Landau levels with both Rashba and Dresselhaus coupling

An electron in the continuum plane has H = ½π² + (σ_xπ_y − σ_yπ_x) + 0.1(σ_xπ_x − σ_yπ_y) − 0.2σ_z, with π = p + (−y, x) for a field B = 2, Pauli matrices σ and ħ = m = e = 1. With n the Landau index, the parity (−1)ⁿσ_z is conserved. Enclose E, the third Landau level of parity −1.

Bounds, including intermediate ones, are rounded outwards (lower ones down, upper ones up). Relative gaps and percentages come from the printed numbers.

The state (n, σ_z) has energy 2(n + ½) − 0.2σ_z. The Rashba term joins (n, ↑) to (n + 1, ↓), with the squared element 2·2·1²(n + 1) = 4(n + 1). The Dresselhaus term joins (n, ↓) to (n + 1, ↑), with 0.04(n + 1). The sector is a chain with energies aᵢ and bonds bᵢ from i to i + 1:
i | n, spin | aᵢ | bᵢ²
0 | 0, ↓ | 1.2 | 0.04
1 | 1, ↑ | 2.8 | 8
2 | 2, ↓ | 5.2 | 0.12
3 | 3, ↑ | 6.8 | 16
4 | 4, ↓ | 9.2 | 0.2
5 | 5, ↑ | 10.8 | 24
6 | 6, ↓ | 13.2 | 0.28
7 | 7, ↑ | 14.8 | 32
8 | 8, ↓ | 17.2 | 0.36
9 | 9, ↑ | 18.8 | 40

Cutting the chain gives upper bounds. For lower bounds, Cauchy–Schwarz trades each bond b of the tail for shifts −w and −b²/w of its two sites. If the tail then stays above ε, there are at most as many levels below ε as negative pivots dᵢ = aᵢ − ε − bᵢ²/dᵢ₊₁.

Keep 4 sites, with w alternating between 3 and 0.05 from b₃ on. Site 4 becomes 9.2 − 0.05 − 16/3 ≥ 3.8, and site 5 becomes 10.8 − 3 − 0.2/0.05 ≥ 3.8. Every two sites these rise by 1.3 and 2.4. At ε = 3.7:
  d₃ = 3.1 − 3 ≈ 0.100
  d₂ = 1.5 − 0.12/0.100 ≈ 0.300
  d₁ = −0.9 − 8/0.300 ≈ −27.6
  d₀ = −2.5 + 0.04/27.6 ≈ −2.5
With two negative pivots, E ≥ 3.7. The plain cut at ε = 6.7 has
  d₃ = 0.1
  d₂ = −1.5 − 0.12/0.100 ≈ −2.70
  d₁ = −3.9 + 8/2.70 ≈ −0.937
  d₀ = −5.5 + 0.04/0.937 ≈ −5.5
With three negative pivots, E ≤ 6.7.

Keep 8 sites, with w alternating between 2.4 and 0.029 from b₇ on. Site 8 becomes 17.2 − 0.029 − 32/2.4 ≥ 3.8376666, and site 9 becomes 18.8 − 2.4 − 0.36/0.029 ≥ 3.9862068. Every two sites these rise by 0.67 and 1.2. At ε = 3.7996848:
  d₇ = 11.0003152 − 2.4 ≈ 8.60032
  d₆ = 9.4003152 − 0.28/8.60032 ≈ 9.3677583
  d₅ = 7.0003152 − 24/9.3677583 ≈ 4.4383362
  d₄ = 5.4003152 − 0.2/4.4383362 ≈ 5.355253269
  d₃ = 3.0003152 − 16/5.355253269 ≈ 0.012594695
  d₂ = 1.4003152 − 0.12/0.012594695 ≈ −8.127506
  d₁ = −0.9996848 + 8/8.127506 ≈ −0.015373
  d₀ = −2.5996848 + 0.04/0.015373 ≈ 0.0023
With two negative pivots, E ≥ 3.7996848. The plain cut at ε = 3.7996919 has
  d₇ = 11.0003081
  d₆ = 9.4003081 − 0.28/11.000308 ≈ 9.374854267
  d₅ = 7.0003081 − 24/9.374854267 ≈ 4.440268305
  d₄ = 5.4003081 − 0.2/4.440268305 ≈ 5.35526577682
  d₃ = 3.0003081 − 16/5.35526577682 ≈ 0.01259457339
  d₂ = 1.4003081 − 0.12/0.01259457339 ≈ −8.12760494
  d₁ = −0.9996919 + 8/8.12760494 ≈ −0.01539209
  d₀ = −2.5996919 + 0.04/0.01539209 ≈ −0.00095
With three negative pivots, E ≤ 3.7996919.

In exact arithmetic, with gaps relative to the cyclotron energy 2:
sites | first w | lower | upper | relative gap | seconds
3 | 0.51 | 3.4 | 7.1 | 1.9 | 0.03
4 | 3 | 3.7 | 6.7 | 1.5 | 0.03
5 | 0.046 | 3.799 | 3.816 | 0.0085 | 0.03
6 | 2.6 | 3.7995 | 3.8056 | 0.0031 | 0.04
8 | 2.4 | 3.7996848 | 3.7996919 | 3.6e-6 | 0.04
10 | 2.4 | 3.7996849190 | 3.7996849221 | 1.6e-9 | 0.03

The eigenstate's weights on sites 0 to 7 are about 4.1e-5, 0.0069, 8.4e-4, 0.6339, 0.3537, 0.0036, 9.8e-4 and 3.7e-6 (uncertified). They give ⟨σ_z⟩ ≈ 0.289. Second-order perturbation theory from site 2 gives 5.2 + 8/2.4 − 0.12/1.6 ≈ 8.458, which is above the best upper bound by 233% of 2.

The first three levels of each parity:
parity | level | lower | upper
+1 | 1 | −0.33789 | −0.33788
+1 | 2 | 2.30627 | 2.30628
+1 | 3 | 4.34786 | 4.34787
−1 | 1 | 0.84082 | 0.84083
−1 | 2 | 1.27524 | 1.27525
−1 | 3 | 3.79968 | 3.79969
The ground level has parity +1, and the first gap lies between 1.17870 and 1.17872, against 0.4 without spin–orbit coupling.